Ising model on the centred rectangular lattice, with J₁, J₃, W₁, W₂ and h

The infinite centred rectangular lattice consists of the integer points (x, y) with x + y even, with metric R² = x² + 2y². Each site has a spin σ = ±1, and H = Σ J σᵢσⱼ + Σ W σᵢσⱼσₖ − Σ h σᵢ, counting each pair once, with couplings labelled by symmetry class. W₁ acts on every image of the triangle (0,0), (2,0), (1,1) (2 per site). W₂ acts on every image of the triangle (0,0), (1,1), (0,2) (2 per site).

class | R² | example | pairs per site
1 | 3 | (0,0) to (1,1) | 2
3 | 8 | (0,0) to (0,2) | 1

Bound the ground-state energy per site, E₀, for (J₁, J₃, W₁, W₂, h) = (8, 8, 2, −2, 3), (3, 1, 1, −1, 5), (3, −1, 1, 1, 15), (3, 1, 1, 1, 5) and (−8, 1, 1, −1, 9).

With spatial averages M = ⟨σ⟩, C = ⟨σᵢσⱼ⟩ and T = ⟨σᵢσⱼσₖ⟩, the energy per site is E = 2J₁C₁ + J₃C₃ + 2W₁T₁ + 2W₂T₂ − hM. An inequality that holds in every state of a small cluster can be averaged over all the cluster's symmetry images. That makes it a linear constraint on these moments in any configuration, periodic or not. Below, a, b, c, … are the values on a cluster's sites, in order, and brackets give the classes of their pairs. Each step adds a constraint that the last optimum violates, and minimizes E again. The steps were picked from a wider search, with the final certificate known.

For (8, 8, 2, −2, 3), E = −3M + 16C₁ + 8C₃ + 4T₁ − 4T₂. Term by term, E ≥ −35 at the moments (M, C₁, C₃, T₁, T₂) = (1, −1, −1, −1, 1).
On the pair a (0,0), b (0,2) [in class 3], L₁ = ⟨(1−a)(1−b)⟩ = 1 − 2M + C₃ ≥ 0. It was −2 at the last optimum; now linear programming gives E ≥ −32 at (0, −1, −1, −1, 1).
On the triangle a (0,0), b (1,1), c (0,2) [ab, bc in class 1; ac in 3], ⟨(a+b+c)²⟩ = 3 + 4C₁ + 2C₃ ≥ 1, as the sum is odd, so L₂ = 1 + 2C₁ + C₃ ≥ 0. It was −2; now E ≥ −19 at (1, −1, 1, −1, 1).
On (0,0), (1,1) [in class 1], L₃ = ⟨(1−a)(1−b)⟩ = 1 − 2M + C₁ ≥ 0. It was −2; now E ≥ −17 at (1/3, −1/3, −1/3, −1, 1).
On (0,0), (1,1), (0,2) [ab, bc in 1; ac in 3; abc in T₂], L₄ = ⟨(1−a)(1−b)(1−c)⟩ = 1 − 3M + 2C₁ + C₃ − T₂ ≥ 0. It was −2; now E ≥ −15 at (−1/3, −1, 1, −1, 1).
On (0,0), (2,0), (1,1), add these lines, whose means follow the arrows:
  a + b → 2M
  ac + bc → 2C₁
  2abc → 2T₁
Over 2³ states the least sum is −2, so L₅ = 1 + M + C₁ + T₁ ≥ 0. It was −4/3; now E ≥ −41/3 at (−1/3, 0, −1, −2/3, 1).
On the sites of L₁, L₆ = ⟨(1+a)(1+b)⟩ = 1 + 2M + C₃ ≥ 0. It was −2/3; now E ≥ −37/3 at (−1/3, −1/3, −1/3, −1/3, 1).
The certificate is E + 37/3 = (7/3)L₂ + (11/3)L₄ + 4L₅ + 2L₆ + (1/3)(1 − T₂), in which no term is negative. From above, a search of periodic cells suggests σ = +1 only where y ≡ 0 mod 3 (3-site cell). Per cell 4 of 6 and 2 of 3 pairs are antiparallel, which matches the optimum, so E₀ = −37/3.
Relative to the ordering energy (a uniformly random configuration’s energy minus this one’s), 37/3, the gap went 184%, 159%, 54%, 38%, 22%, 11%, 0, and dropping one constraint reopens it to 25% (L₂), 38% (L₄), 22% (L₅) or 11% (L₆). For general couplings the multipliers are (5J₁ − 2J₃ − 7W₁ − h)/3 on L₂, (2J₃ + 4W₁ + h − 2J₁)/3 on L₄, 2W₁ on L₅, J₃ + W₁ − J₁ on L₆ and (2J₁ − 2J₃ − 4W₁ − 6W₂ − h)/3 on (1 − T₂). Varying h alone, the proof holds for −8 ≤ h ≤ 4.

For (3, 1, 1, −1, 5), E = −5M + 6C₁ + C₃ + 2T₁ − 2T₂. With L₁ to L₆, E ≥ −16/3 at (1/3, −1/3, 1, −1, 1/3).
The certificate is E + 16/3 = (1/3)L₃ + 2L₄ + (5/3)L₅ + (1 − C₃) + (1/3)(1 + T₁). Take σ = −1 only where x ≡ 0 mod 3 (3-site cell). Per cell 4 of 6 and 0 of 3 pairs are antiparallel, which matches the optimum, so E₀ = −16/3.
Relative to the ordering energy, 16/3, dropping one constraint reopens the gap to 5.0% (L₃), 50% (L₄) or 38% (L₅). As C₁ = −1/3 + (1/3)L₃ + (2/3)L₅ − (2/3)(1 + T₁), any configuration within ε of E₀ has −1/3 − 2ε ≤ C₁ ≤ −1/3 + ε.

For (3, −1, 1, 1, 15), E = −15M + 6C₁ − C₃ + 2T₁ + 2T₂. With L₁ to L₆, E ≥ −14 at (1, 1, 1, −1, −1).
On the sites of L₅, add:
  −(a + b) → −2M
  −(ac + bc) → −2C₁
  2abc → 2T₁
Over 2³ states the least sum is −2, so L₇ = 1 − M − C₁ + T₁ ≥ 0. It was −2; now E ≥ −12 at (1/3, −1/3, 1, −1, −1).
On (0,0), (1,1), (0,2) [ac in class 3; abc in T₂], ⟨(1−a)(1−b)(1+c) + (1+a)(1−b)(1−c)⟩ = 2 − 2M − 2C₃ + 2T₂, so L₈ = 1 − M − C₃ + T₂ ≥ 0. It was −4/3; now E ≥ −32/3 at (1/3, −1/3, −1/3, −1, −1).
On the rhombus a (1,−1), b (0,0), c (2,0), d (1,1), add:
  b + c → 2M
  ab + ac + bd + cd → 4C₁
  2ad → 2C₃
  2(abc + bcd) → 4T₁
  abd + acd → 2T₂
Over 2⁴ states the least sum is −2, so L₉ = 1 + M + 2C₁ + C₃ + 2T₁ + T₂ ≥ 0. It was −8/3; now E ≥ −19/2 at (1/2, 0, 0, −1/2, −1/2).
The certificate is E + 19/2 = (1/8)L₁ + (25/4)L₃ + (9/8)L₇ + (25/16)L₈ + (7/16)L₉. Take σ = −1 only at (0,0), with periods (2,2), (2,−2) (4-site cell). Per cell 4 of 8 and 2 of 4 pairs are antiparallel, which matches the optimum, so E₀ = −19/2.
Relative to the ordering energy, 19/2, the gap went 47%, 26%, 12%, 0, and dropping one constraint reopens it to 1.1% (L₁), 9.5% (L₇), 22% (L₈) or 12% (L₉). Dropping just L₃ costs nothing. The simpler choice of σ = −1 only where x ≡ 0 mod 3 (3-site cell) has moments (1/3, −1/3, 1, −1, 1/3), so the certificate's nonzero term is L₁ = 4/3, and it lies (1/8)·(4/3) = 1/6 above the lower bound.

For (3, 1, 1, 1, 5), E = −5M + 6C₁ + C₃ + 2T₁ + 2T₂. With L₁ to L₉, E ≥ −16/3 at (1/3, −1/3, −1/3, 1/3, −1).
The certificate is E + 16/3 = (2/3)L₂ + (8/3)L₃ + (2/3)L₈ + L₉ + (1/3)(1 + T₂). Take σ = −1 only where y ≡ 0 mod 3 (3-site cell). Per cell 4 of 6 and 2 of 3 pairs are antiparallel, which matches the optimum, so E₀ = −16/3.
Relative to the ordering energy, 16/3, dropping one constraint reopens the gap to 13% (L₂), 13% (L₈) or 50% (L₉). Dropping just L₃ costs nothing. For general couplings the multipliers are (4J₁ − J₃ − 4W₁ − h)/3 on L₂, (2J₃ + 2W₁ + 2h − 2J₁)/3 on L₃, (4J₁ − 4J₃ − W₁ − h)/3 on L₈, W₁ on L₉ and (4J₃ + 6W₂ + h − 4J₁ − 2W₁)/3 on (1 + T₂). Varying h alone, the proof holds for 4 ≤ h ≤ 7. Below 4 the structure is beaten by σ = −1 only where x ≡ 0 mod 2 (2-site cell), with moments (0, −1, 1, 0, 0).

For (−8, 1, 1, −1, 9), E = −9M − 16C₁ + C₃ + 2T₁ − 2T₂. With L₁ to L₉, E ≥ −24 at (1, 1, 1, 1, 1).
The certificate is E + 24 = L₁ + 2L₇ + 5(1 − M) + 14(1 − C₁) + 2(1 − T₂). Take σ = +1 everywhere. Per cell 0 of 2 and 0 of 1 pairs are antiparallel, which matches the optimum, so E₀ = −24.
Relative to the ordering energy, 24, dropping one constraint reopens the gap to 17% (L₇). Dropping just L₁ costs nothing. As T₁ = 1 + L₇ − (1 − M) − (1 − C₁), and T₁ ≤ 1 always, any configuration within ε of E₀ has 1 − (1/5)ε ≤ T₁ ≤ 1.

The searches whose results were kept took 0.6 s.